Frustrating spins 1 on an 8-site fragment of the triangular lattice

All 8 sites have spin s = 1. H = Σ J Sᵢ·Sⱼ over 9 bonds:
J = 2 on 1–2, 3–4, 5–6, 6–7, 6–8
J = 1 on 2–3, 4–6
J = x on 4–5, 7–8
As x rises from 0, bound the first point x* at which the ground state's total spin changes.

Bounds are rounded outwards (lower ones down, upper ones up), and the intercepts and slopes of the states' lines are rounded up. Percentages come from the printed bounds.

Write H = A + xB. For x ≤ 0, Lieb–Mattis applies to the sublattices {1,3,6} and {2,4,5,7,8}, of spins 3×1 = 3 and 5×1 = 5, so S = 2. Let E be the lowest energy with S = 2, and F that of the other 8 sectors. Certified diagonalization (<0.1 s) gives, at x = 0:
S | multiplets | energy ≥ | slope ⟨B⟩ ≤
0 | 91 | −12.731 | −1.258
1 | 232 | −14.723 | 0.803
2 | 280 | −16.707 | 1.598
3 | 238 | −15.534 | 1.675
4 | 154 | −13.005 | 1.780
5 | 76 | −9.086 | 1.925
The 3 sectors left out have energy ≥ −3.967.

Split B into solvable pieces:
  S₄·S₅ ≥ −1×(1 + 1) = −2
  S₇·S₈ ≥ −1×(1 + 1) = −2
So B ≥ −2 − 2 = −4. By Weyl, F ≥ −15.534 − 4x while E's state at x = 0 gives E ≤ −16.706 + 1.598x, so x* ≥ 1.172/5.598 ≥ 0.209.

E and F are concave, so they lie above their chords and below their states' lines ⟨A⟩ + x⟨B⟩. The spin holds while one of E's lines is under F's chords, and has changed once one of F's lines is under E's chords. A coarse scan first finds the spin changed at x = 1.5, so start there.
x = 1.5: E ≥ −15.479 with line −15.408 − 0.046x, and F ≥ −16.445 (S = 1) with line −13.413 − 2.02x.
  −16.706 + 1.598x minus F's chord is −1.172 at 0 and 2.136 at 1.5, so x* ≥ 1.5×1.172/3.308 ≥ 0.53.
  −13.413 − 2.02x minus E's chord is 3.294 at 0 and −0.964 at 1.5, so x* ≤ 1.5×3.294/4.258 ≤ 1.17.
x = 1: E ≥ −15.572 with line −16.05 + 0.48x, and F ≥ −15.552 (S = 1) with line −14.065 − 1.486x.
  [0, 1] is safe: at worst, at 1, −15.570 < −15.552.
  −16.05 + 0.48x minus F's chord is −0.018 at 1 and 1.115 at 1.5, so x* ≥ 1 + 0.5×0.018/1.133 ≥ 1.0079.
  −14.065 − 1.486x minus E's chord is 0.021 at 1 and −0.815 at 1.5, so x* ≤ 1 + 0.5×0.021/0.836 ≤ 1.0126.
x = 1.015: E ≥ −15.5641 with line −16.0292 + 0.4584x, and F ≥ −15.5741 (S = 1) with line −14.044 − 1.5074x.
  −16.0292 + 0.4584x minus F's chord is −0.0188 at 1 and 0.010176 at 1.015, so x* ≥ 1 + 0.015×0.0188/0.028976 ≥ 1.0097.
  −14.044 − 1.5074x minus E's chord is 0.0206 at 1 and −0.009911 at 1.015, so x* ≤ 1 + 0.015×0.0206/0.030511 ≤ 1.0102.

So 1.0097 ≤ x* ≤ 1.0102. The width is 0.050% of the lower end, and Weyl's bound reached 21% of that end. To first order in x, S = 0 would cross at (−12.731 + 16.707)/(1.598 + 1.258) ≈ 1.39. Classical spins start to cant near 0.667. Further diagonalization finds a ground state with S = 1 at x = 1.02, 1.5 and 2; S = 0 at x = 3, 5 and 10.